Lower bounds from spin-reflection positivity for the nonatetraenyl radical in the extended Hubbard model

The molecule is C₉H₁₁, with the SMILES [CH2]C=CC=CC=CC=C. Its nine carbons, numbered in that order, have one π orbital each, and the eight bonds are 1–2–…–9. The Hamiltonian is H = −t Σ hᵢⱼ + U Σ nᵢ↑nᵢ↓ + V Σ (nᵢ − 1)(nⱼ − 1), where hᵢⱼ = Σσ (c†ᵢσ cⱼσ + h.c.) hops along a bond. Here t = 1, U = 3 and V = 1 on the bonds, so energies are in units of t.

E(M) is the lowest energy of this finite lattice model with nine π electrons and Sᶻ = M, that is, with total spin at least M. We certify these energies and the spin gap.

Bounds are rounded outwards (lower ones down, upper ones up), unless marked ≈. Differences and percentages come from the printed numbers, and errors marked < are rounded up.

Atoms 1, 3, 5, 7 and 9 form one sublattice, against four in the other, and we start from half the difference, M = 1/2. Exchange particles and holes for the down spins, with a sign on one sublattice. A state becomes a 126×126 matrix W, indexed by the occupations a of five up electrons and b of five down holes. H acts as L(W) = TW + WT + D∘W, where T is the spinless hopping, ∘ multiplies entries, and D(a, b) = ½Σᵢⱼ Vᵢⱼ(aᵢ − bᵢ)(aⱼ − bⱼ) with Vᵢᵢ = 3. Moving one electron from atom 1 to 2 costs D = 3 − 1 = 2. The matrix V has no eigenvalue below 1.09, so the cross term −a·Vb is minus a Gram matrix.

Replacing a Hermitian W by |W| can't raise that term and changes no other, so some lowest state has W₀ ⪰ 0 (Lieb). If W ≻ 0 and L(W) ⪰ eW, then E(1/2) tr(W₀W) = tr(W₀L(W)) ≥ e tr(W₀W). This matrix form of Barta's bound needs only 126×126 factorizations for 15,876 amplitudes. The Hückel levels are ±1.902, ±1.618, ±1.176, ±0.618 and 0. W = 1 has L(W) = 2T, so the lowest five give e ≈ 2×(−5.314) = −10.628. The best determinant found gives −6.16761 and a converged Lanczos vector −6.81666. Errors below are measured from the latter, as shares of the correlation energy between the two, 0.64905.

The matrix exp(−βT) is a projected spin-density-wave state, and multiplying its entries by exp(−gD), a Jastrow factor, keeps it positive. With tr W² = 1 and δ = 10⁻⁷ added to the diagonal, the largest e and the Rayleigh quotient bracket E(1/2) (a dash is below −100):

β | g = 0 | g = 0.05 | g = 0.1 | g = 0.2 | g = 0.3
0.3 | [−8.4, −4.1] | [−8.6, −3.9] | [−8.7, −3.6] | [−9.0, −3.1] | [−9.3, −2.6]
0.5 | [−7.78, −5.5] | [−7.80, −5.3] | [−8.0, −5.0] | [−8.3, −4.5] | [−8.6, −3.9]
0.7 | [−12.5, −6.14] | [−7.81, −6.07] | [−7.50, −5.92] | [−7.80, −5.4] | [−8.2, −4.9]
1.5 | [–, −6.21] | [−39, −6.47] | [−16.8, −6.63] | [−7.23, −6.67] | [−7.57, −6.41]
3 | [–, −5.94] | [−61, −6.28] | [−27, −6.52] | [−13.8, −6.739] | [−10.5, −6.64]
10 | [–, −5.84] | [−78, −6.18] | [−45, −6.43] | [−24, −6.67] | [−18, −6.62]

The best lower bound here, at β = 1.5 and g = 0.2, errs by 64%, and the best upper bound, at β = 3 and g = 0.2, by 12%. The latter state's own lower bound is worse than that of W = 1. Lanczos vectors grown from W = 1 needn't be positive, so δ is tuned for their lower bounds.

steps | least eigenvalue of W | δ | E(1/2) ≥ | error | E(1/2) ≤ | error
4 | −0.04 | 0.1 | −7.98 | 179% | −5.836 | 151%
8 | −0.009 | 0.1 | −7.50 | 105% | −6.745 | 11%
12 | −0.002 | 0.03 | −7.43 | 94% | −6.8105 | 0.95%
16 | −2×10⁻⁴ | 0.003 | −6.98 | 25% | −6.81652 | 0.022%
24 | −6×10⁻⁶ | 10⁻⁴ | −6.8243 | 1.2% | −6.81666 | <0.002%

After 65 Lanczos steps, W's eigenvalues begin 0.896, 0.233, 0.195, 0.160 and 0.143. With δ = 10⁻⁷ it proves −6.81667 ≤ E(1/2) ≤ −6.81666, in 0.1 s. Other sectors go the same way.

M | size of W | free electrons | E(M) ≥ | E(M) ≤ | E(M) − E(M − 1)
1/2 | 126 | −10.628 | −6.8167 | −6.8166 | –
3/2 | 84 | −9.392 | −5.9344 | −5.9343 | [0.8822, 0.8824]
5/2 | 36 | −7.040 | −4.3312 | −4.3311 | [1.6031, 1.6033]
7/2 | 9 | −3.804 | −2.2749 | −2.2748 | [2.0562, 2.0564]
9/2 | 1 | 0.000 | 0.0000 | 0.0000 | [2.2748, 2.2749]

So the ground state is a doublet, and the lowest state of higher spin is 0.8822 to 0.8824 above it, against 1.236 for free electrons.